Casimir bounds for a Heisenberg magnet in a field on the complete bipartite graph of 2 + 4 sites

Site i has spin sᵢ and spin vector Sᵢ (ħ = 1). Enclose the lowest eigenvalue E₀ of
  (a) H = S₁·S₃ + S₁·S₄ + S₁·S₅ + S₁·S₆ + S₂·S₃ + S₂·S₄ + S₂·S₅ + S₂·S₆ − Σᵢ Sᵢᶻ, with all spins 1/2
  (b) H = S₁·S₃ + S₁·S₄ + S₁·S₅ + S₁·S₆ + S₂·S₃ + S₂·S₄ + S₂·S₅ + S₂·S₆ − 6Σᵢ Sᵢᶻ, with spin 1/2 on sites 1 and 2; 5/2 on sites 3, 4, 5 and 6

Bounds are rounded outwards (lower ones down, upper ones up).

(a) Giving each term its own lowest eigenvalue, E₀ ≥ −9. Larger blocks can do better, and the addition of angular momenta solves some of them.

If the spins of two groups of sites add up to p ≥ q, the scalar product of their spin vectors is at least −q(p + 1). Two groups of sites whose spins add up to p and q have, at total spin S, a scalar product of at least [S(S+1) − p(p+1) − q(q+1)]/2. When a block's field μ equals one of its allowed values of S, S(S+1)/2 − μS is least there. Allowing single bonds to take shares of the field, write H as the sum of the left sides in
  −S₃ᶻ ≥ −1/2
  −S₄ᶻ ≥ −1/2
  S₁·S₃ ≥ −(1/2)·(3/2) = −3/4
  S₁·S₄ ≥ −3/4
  S₁·S₅ ≥ −3/4
  S₁·S₆ − (S₁ + S₆)ᶻ ≥ (2 − 2·(3/4))/2 − 1 = −3/4
  S₂·S₃ ≥ −3/4
  S₂·S₄ ≥ −3/4
  S₂·S₅ − (S₂ + S₅)ᶻ ≥ −3/4
  S₂·S₆ ≥ −3/4
So E₀ ≥ −7.

Allowing stars (a site with some of its neighbours), write H as the sum of the left sides in
  (1/3)[S₁·(S₃ + S₄) − (3/2)(S₁ + S₃ + S₄)ᶻ] ≥ (1/3)[(15/4 − 3/4 − 2)/2 − 9/4] = −7/12
  (1/3)[S₁·(S₅ + S₆) − (3/2)(S₁ + S₅ + S₆)ᶻ] ≥ −7/12
  (2/3)S₁·(S₃ + S₄ + S₅ + S₆) ≥ −(2/3)·(1/2)·3 = −1
  (1/3)[S₂·(S₃ + S₆) − (3/2)(S₂ + S₃ + S₆)ᶻ] ≥ −7/12
  (1/3)[S₂·(S₄ + S₅) − (3/2)(S₂ + S₄ + S₅)ᶻ] ≥ −7/12
  (2/3)S₂·(S₃ + S₄ + S₅ + S₆) ≥ −1
The shared terms add up: 1/3 + 2/3 = 1 for S₁·S₃, S₁·S₄, S₁·S₅, S₁·S₆, S₂·S₃, S₂·S₆, S₂·S₄, S₂·S₅; −(1/3)·(3/2) − (1/3)·(3/2) = −1 for S₁ᶻ, S₃ᶻ, S₄ᶻ, S₅ᶻ, S₆ᶻ, S₂ᶻ. So E₀ ≥ −13/3 ≥ −4.3334.

Allowing bipartite blocks (two groups with every bond between them), write H as the sum of the left sides in
  (1/2)(S₁ + S₂)·(S₃ + S₄ + S₅ + S₆) ≥ −(1/2)·1·3 = −3/2
  (1/2)[(S₁ + S₂)·(S₃ + S₄ + S₅ + S₆) − 2(S₁ + S₂ + S₃ + S₄ + S₅ + S₆)ᶻ] ≥ (1/2)[(6 − 2 − 6)/2 − 4] = −5/2
Here 1/2 + 1/2 = 1 for S₁·S₃, S₁·S₄, S₁·S₅, S₁·S₆, S₂·S₃, S₂·S₄, S₂·S₅, S₂·S₆; −(1/2)·2 = −1 for S₁ᶻ, S₂ᶻ, S₃ᶻ, S₄ᶻ, S₅ᶻ, S₆ᶻ. So E₀ ≥ −4.

For an upper bound, take the state with
  S₁ + S₂ (spin 1) and S₃ + S₄ + S₅ + S₆ (spin 2) coupled to spin 1 up, with scalar product −3 and ⟨S₁ᶻ⟩ = ⟨S₂ᶻ⟩ = −1/4, ⟨S₃ᶻ⟩ = ⟨S₄ᶻ⟩ = ⟨S₅ᶻ⟩ = ⟨S₆ᶻ⟩ = 3/8
In a group of sites at its largest spin p, Sᵢ acts as sᵢ/p times the group's spin, and an inner bond gives sᵢsⱼ. The moments follow from a rule: if spins p and q are coupled to total spin S with Sᶻ = S, the first has the mean z component [S(S+1) + p(p+1) − q(q+1)]/(2S + 2). This gives ⟨H⟩ = −3/8 − 3/8 − 3/8 − 3/8 − 3/8 − 3/8 − 3/8 − 3/8 − 1 = −4. The bounds meet, so E₀ = −4.

(b) Term by term, E₀ ≥ −80.

Allowing single bonds to take shares of the field, write H as the sum of the left sides in
  3(−S₃ᶻ) ≥ −15/2
  6(−S₄ᶻ) ≥ −15
  3(−S₆ᶻ) ≥ −15/2
  S₁·S₃ − 3(S₁ + S₃)ᶻ ≥ (12 − 3/4 − 35/4)/2 − 9 = −31/4
  S₁·S₄ ≥ −(1/2)·(7/2) = −7/4
  S₁·S₅ − 3(S₁ + S₅)ᶻ ≥ −31/4
  S₁·S₆ ≥ −7/4
  S₂·S₃ ≥ −7/4
  S₂·S₄ ≥ −7/4
  S₂·S₅ − 3(S₂ + S₅)ᶻ ≥ −31/4
  S₂·S₆ − 3(S₂ + S₆)ᶻ ≥ −31/4
Here −3 − 1·3 = −6 for S₃ᶻ, S₆ᶻ; −1·3 − 1·3 = −6 for S₁ᶻ, S₅ᶻ, S₂ᶻ. So E₀ ≥ −68.

Allowing stars, write H as the sum of the left sides in
  (6/11)[S₁·(S₃ + S₄) − (11/2)(S₁ + S₃ + S₄)ᶻ] ≥ (6/11)[(143/4 − 3/4 − 30)/2 − 121/4] = −333/22
  (6/11)[S₁·(S₅ + S₆) − (11/2)(S₁ + S₅ + S₆)ᶻ] ≥ −333/22
  (5/11)S₁·(S₃ + S₄ + S₅ + S₆) ≥ −(5/11)·(1/2)·11 = −5/2
  (6/11)[S₂·(S₃ + S₆) − (11/2)(S₂ + S₃ + S₆)ᶻ] ≥ −333/22
  (6/11)[S₂·(S₄ + S₅) − (11/2)(S₂ + S₄ + S₅)ᶻ] ≥ −333/22
  (5/11)S₂·(S₃ + S₄ + S₅ + S₆) ≥ −5/2
Here 6/11 + 5/11 = 1 for S₁·S₃, S₁·S₄, S₁·S₅, S₁·S₆, S₂·S₃, S₂·S₆, S₂·S₄, S₂·S₅; −(6/11)·(11/2) − (6/11)·(11/2) = −6 for S₁ᶻ, S₃ᶻ, S₄ᶻ, S₅ᶻ, S₆ᶻ, S₂ᶻ. So E₀ ≥ −721/11 ≥ −65.5455.

Allowing bipartite blocks, write H as the sum of the left sides in
  (2/5)(S₁ + S₂)·(S₃ + S₄ + S₅ + S₆) ≥ −(2/5)·1·11 = −22/5
  (3/5)[(S₁ + S₂)·(S₃ + S₄ + S₅ + S₆) − 10(S₁ + S₂ + S₃ + S₄ + S₅ + S₆)ᶻ] ≥ (3/5)[(110 − 2 − 110)/2 − 100] = −303/5
Here 2/5 + 3/5 = 1 for S₁·S₃, S₁·S₄, S₁·S₅, S₁·S₆, S₂·S₃, S₂·S₄, S₂·S₅, S₂·S₆; −(3/5)·10 = −6 for S₁ᶻ, S₂ᶻ, S₃ᶻ, S₄ᶻ, S₅ᶻ, S₆ᶻ. So E₀ ≥ −65.

For an upper bound, take the state with
  S₃ + S₄ + S₅ + S₆ (spin 10) and S₁ + S₂ (spin 1) coupled to spin 9 up, with scalar product −11 and ⟨S₁ᶻ⟩ = ⟨S₂ᶻ⟩ = −9/20, ⟨S₃ᶻ⟩ = ⟨S₄ᶻ⟩ = ⟨S₅ᶻ⟩ = ⟨S₆ᶻ⟩ = 99/40
This gives ⟨H⟩ = −11/8 − 11/8 − 11/8 − 11/8 − 11/8 − 11/8 − 11/8 − 11/8 − 6·9 = −65. The bounds meet, so E₀ = −65.